Low levels of a sum of two powers, bounded by tangent power laws

In the continuum in three dimensions, H = −∇² + V(r) (ħ = 1, mass ½), with V(r) = r − 0.2/√r. A level (n,ℓ) has n radial nodes and angular momentum ℓ. Bound (0,0), (0,1), (1,0), (0,2), (2,0), (1,2), (2,1), (1,3) and (3,0), with errors relative to each level's kinetic energy.

Bounds are rounded outwards (lower ones down, upper ones up). Errors and gaps come from the printed numbers.

Here V′ = 0.1/r^(3/2) + 1 is positive, and V″ = −0.15/r^(5/2). If V is a convex function of h(r), each tangent c + a h lies below V and bounds every level from below, by min–max. Concavity gives upper bounds. Any contact radius t is valid. The tables round the best t, and give the tangent's a and c, the level in the potential a h, and the bound that results. Errors are measured from the middle of the node count's intervals, in the last table.

For h = −1/r, rV″ + 2V′ = 0.05/r^(3/2) + 2 is positive, so V is convex in h. Then a = 0.1√t + t² and c = 2t − 0.1/√t. The Coulomb levels give E ≥ c − 0.25a²/N², with N = n + ℓ + 1. This is best where t³V′ = 0.1t^(3/2) + t³ equals 2N².
level | N | t | a | c | level of a h | lower | error
(0,0) | 1 | 1.23 | 1.6238 | 2.3698 | −0.6592 | 1.710 | 56%
(0,1) | 2 | 1.98 | 4.061 | 3.889 | −1.031 | 2.85 | 32%
(1,0) | 2 | 1.98 | 4.061 | 3.889 | −1.031 | 2.85 | 79%
(0,2) | 3 | 2.6 | 6.921 | 5.138 | −1.331 | 3.80 | 23%
(2,0) | 3 | 2.6 | 6.921 | 5.138 | −1.331 | 3.80 | 86%
(1,2) | 4 | 3.2 | 10.419 | 6.344 | −1.696 | 4.64 | 46%
(2,1) | 4 | 3.2 | 10.419 | 6.344 | −1.696 | 4.64 | 70%
(1,3) | 5 | 3.7 | 13.88 | 7.348 | −1.927 | 5.42 | 38%
(3,0) | 4 | 3.2 | 10.419 | 6.344 | −1.696 | 4.64 | 89%

For h = r², rV″ − V′ = −0.25/r^(3/2) − 1 is negative, so V is concave in h. Then a = 0.05/t^(5/2) + 0.5/t and c = 0.5t − 0.25/√t. The oscillator gives E ≤ c + M√a, with M = 4n + 2ℓ + 3. This is best where t³V′ = 0.1t^(3/2) + t³ equals 0.5M².
level | M | t | a | c | level of a h | upper | error
(0,0) | 3 | 1.63 | 0.32149 | 0.6192 | 1.7010 | 2.321 | 20%
(0,1) | 5 | 2.3 | 0.2236 | 0.985 | 2.364 | 3.35 | 11%
(1,0) | 7 | 2.9 | 0.1759 | 1.303 | 2.936 | 4.24 | 21%
(0,2) | 7 | 2.9 | 0.1759 | 1.303 | 2.936 | 4.24 | 8.0%
(2,0) | 11 | 3.9 | 0.12987 | 1.823 | 3.964 | 5.79 | 21%
(1,2) | 11 | 3.9 | 0.12987 | 1.823 | 3.964 | 5.79 | 14%
(2,1) | 13 | 4.4 | 0.11487 | 2.081 | 4.406 | 6.49 | 19%
(1,3) | 13 | 4.4 | 0.11487 | 2.081 | 4.406 | 6.49 | 12%
(3,0) | 15 | 4.8 | 0.105157 | 2.2859 | 4.8642 | 7.16 | 21%

For h = −1/√r, rV″ + 3V′/2 = 1.5 is positive, so V is convex in h. Then a = 0.2 + 2t^(3/2) and c = 3t. By scaling, E ≥ c + ε a^(4/3), where ε is a node-count bound for −∇² − 1/√r.
level | ε | t | a | c | level of a h | lower | error
(0,0) | −0.43805 | 1.33 | 3.2677 | 3.9900 | −2.1241 | 1.865 | 37%
(0,1) | −0.28662 | 2.1 | 6.286 | 6.300 | −3.325 | 2.97 | 22%
(1,0) | −0.26321 | 2.2 | 6.726 | 6.600 | −3.342 | 3.25 | 50%
(0,2) | −0.22151 | 2.7 | 9.073 | 8.100 | −4.192 | 3.90 | 16%
(2,0) | −0.19756 | 3 | 10.592 | 9.000 | −4.596 | 4.40 | 54%
(1,2) | −0.17682 | 3.3 | 12.1895 | 9.9000 | −4.9604 | 4.93 | 31%
(2,1) | −0.16942 | 3.5 | 13.2958 | 10.500 | −5.336 | 5.16 | 45%
(1,3) | −0.15424 | 3.8 | 15.01513 | 11.400 | −5.714 | 5.68 | 26%
(3,0) | −0.16171 | 3.7 | 14.434 | 11.100 | −5.683 | 5.41 | 55%

For h = r, V″ = −0.15/r^(5/2) is negative, so V is concave in h. Then a = 0.1/t^(3/2) + 1 and c = −0.3/√t. By scaling, E ≤ c + ε a^(2/3), where ε is a node-count bound for −∇² + r.
level | ε | t | a | c | level of a h | upper | error
(0,0) | 2.3382 | 1.53 | 1.05284 | −0.2425 | 2.4199 | 2.178 | 2.0%
(0,1) | 3.3613 | 2.2 | 1.030645 | −0.20226 | 3.42963 | 3.2274 | 0.61%
(1,0) | 4.088 | 2.7 | 1.02254 | −0.1826 | 4.1492 | 3.967 | 1.4%
(0,2) | 4.2482 | 2.8 | 1.021343 | −0.17928 | 4.30843 | 4.1292 | 0.29%
(2,0) | 5.5206 | 3.7 | 1.01405 | −0.1560 | 5.5722 | 5.417 | 1.1%
(1,2) | 5.6298 | 3.7 | 1.01405 | −0.15596 | 5.68241 | 5.5265 | 0.44%
(2,1) | 6.2077 | 4.1 | 1.01205 | −0.1482 | 6.2575 | 6.110 | 0.66%
(1,3) | 6.3322 | 4.2 | 1.011618 | −0.14639 | 6.38115 | 6.2348 | 0.30%
(3,0) | 6.7868 | 4.5 | 1.01048 | −0.1414 | 6.8341 | 6.693 | 0.83%

A validated node count gives the true levels. They are shown with the gap between the best bounds above, the uncertified kinetic energy and mean radius, and the local power 1 + rV″/V′ there:
level | E between | envelope gap | ⟨T⟩ | ⟨r⟩ | power
(0,0) | 2.1617 and 2.1618 | 39% | 0.809 | 1.53 | 0.92
(0,1) | 3.22046 and 3.22047 | 23% | 1.14 | 2.22 | 0.96
(1,0) | 3.9473 and 3.9474 | 52% | 1.39 | 2.70 | 0.97
(0,2) | 4.12499 and 4.12500 | 16% | 1.44 | 2.81 | 0.97
(2,0) | 5.3970 and 5.3971 | 55% | 1.86 | 3.66 | 0.98
(1,2) | 5.51819 and 5.51820 | 31% | 1.90 | 3.73 | 0.98
(2,1) | 6.0961 and 6.0962 | 45% | 2.09 | 4.12 | 0.98
(1,3) | 6.22850 and 6.22851 | 26% | 2.13 | 4.20 | 0.98
(3,0) | 6.6740 and 6.6741 | 56% | 2.28 | 4.51 | 0.98

Of the eight steps between these levels in order of energy, the envelopes prove (0,0) < (0,1), (0,1) < (1,0) and (0,2) < (2,0). Convexity in −1/r itself (Baumgartner–Grosse–Martin) puts (1,0) above (0,1), (2,1) above (1,2) and (3,0) above (2,1), in fact by 0.73, 0.58 and 0.58. Concavity in r² puts (1,0) below (0,2), (2,0) below (1,2) and (2,1) below (1,3), in fact by 0.18, 0.12 and 0.13.